A pentagon in the magnetic field B = 1.2

The vertices are (0, 0), (3, 0), (5, 2), (2, 5) and (0, 1). Bound the lowest eigenvalue λ₁ of the continuum (−i∇ − A)², with curl A = B and hard walls.

Bounds, including that on |A|, are rounded outwards (lower ones down, upper ones up). Percentages come from the printed bounds.

The flux is 1.2×14.5/2π = 2.77 quanta. Take A = B(0.1x − 0.5y + 1, 0.5x − 0.1y − 1).

corner | A/B | squared
(0, 0) | (1, −1) | 2
(3, 0) | (1.3, 0.5) | 1.94
(5, 2) | (0.5, 1.3) | 1.94
(2, 5) | (−1.3, −0.5) | 1.94
(0, 1) | (0.5, −1.1) | 1.46

So |A| ≤ 1.42B, and by the triangle inequality no √λₙ moves faster than 1.42 per unit of B. If the bound so carried for level n exceeds Ritz value n − 1, Lehmann–Goerisch restores tight lower bounds below n. Each step thus spends at least one level. At B = 0, where Lehmann–Goerisch starts the chain from Liu's bound on a higher level, 1.4242 ≤ λ₁ ≤ 1.4243. Each row carries one bound to the next field, checks it against the Ritz value below it, and encloses λ₁ there.

at the old B | new B | carried bound | Ritz | λ₁
λ₁₈ ≥ 19.30 | 0.03 | (√19.30 − 0.0426)² ≥ 18.92 | λ₁₇ ≤ 18.73 | 1.424 to 1.425
λ₁₆ ≥ 18.32 | 0.1 | (√18.32 − 0.0994)² ≥ 17.47 | λ₁₅ ≤ 17.29 | 1.426 to 1.427
λ₁₅ ≥ 17.13 | 0.22 | (√17.13 − 0.1704)² ≥ 15.74 | λ₁₄ ≤ 15.61 | 1.434 to 1.435
λ₁₄ ≥ 15.57 | 0.32 | (√15.57 − 0.142)² ≥ 14.46 | λ₁₃ ≤ 14.34 | 1.446 to 1.447
λ₁₃ ≥ 14.29 | 0.39 | (√14.29 − 0.0994)² ≥ 13.54 | λ₁₂ ≤ 13.44 | 1.457 to 1.458
λ₁₂ ≥ 13.38 | 0.45 | (√13.38 − 0.0852)² ≥ 12.76 | λ₁₁ ≤ 12.71 | 1.468 to 1.469
λ₁₁ ≥ 12.66 | 0.48 | (√12.66 − 0.0426)² ≥ 12.35 | λ₁₀ ≤ 12.26 | 1.474 to 1.475
λ₁₀ ≥ 12.18 | 0.63 | (√12.18 − 0.213)² ≥ 10.73 | λ₉ ≤ 10.65 | 1.511 to 1.512
λ₉ ≥ 10.62 | 0.77 | (√10.62 − 0.1988)² ≥ 9.363 | λ₈ ≤ 9.260 | 1.553 to 1.554
λ₈ ≥ 9.237 | 0.86 | (√9.237 − 0.1278)² ≥ 8.476 | λ₇ ≤ 8.401 | 1.584 to 1.585
λ₇ ≥ 8.394 | 0.91 | (√8.394 − 0.071)² ≥ 7.987 | λ₆ ≤ 7.939 | 1.603 to 1.604
λ₆ ≥ 7.910 | 1.14 | (√7.910 − 0.3266)² ≥ 6.179 | λ₅ ≤ 6.102 | 1.703 to 1.704
λ₅ ≥ 6.093 | 1.2 | (√6.093 − 0.0852)² ≥ 5.679 | λ₄ ≤ 5.423 | 1.73222 to 1.73224

After 13 steps with 596 quintic functions (2.0 s), 1.73222 ≤ λ₁ ≤ 1.73224, a width of 0.0065% of the magnetic shift, which is about 1.73224 − 1.4242 = 0.30804. Also 2.807 ≤ λ₂ ≤ 2.808 and 4.208 ≤ λ₃ ≤ 4.210. The Landau bound λ₁ ≥ B reaches 69% of λ₁, and the diamagnetic bound, which is the field-free 1.4242, reaches 82%. Uncertified, the field-free state has the position covariance C ≈ [0.457, 0.069; 0.069, 0.488], so its shift B² det C/tr C ≈ 0.333 in the best linear gauge is 1.08 times the true one.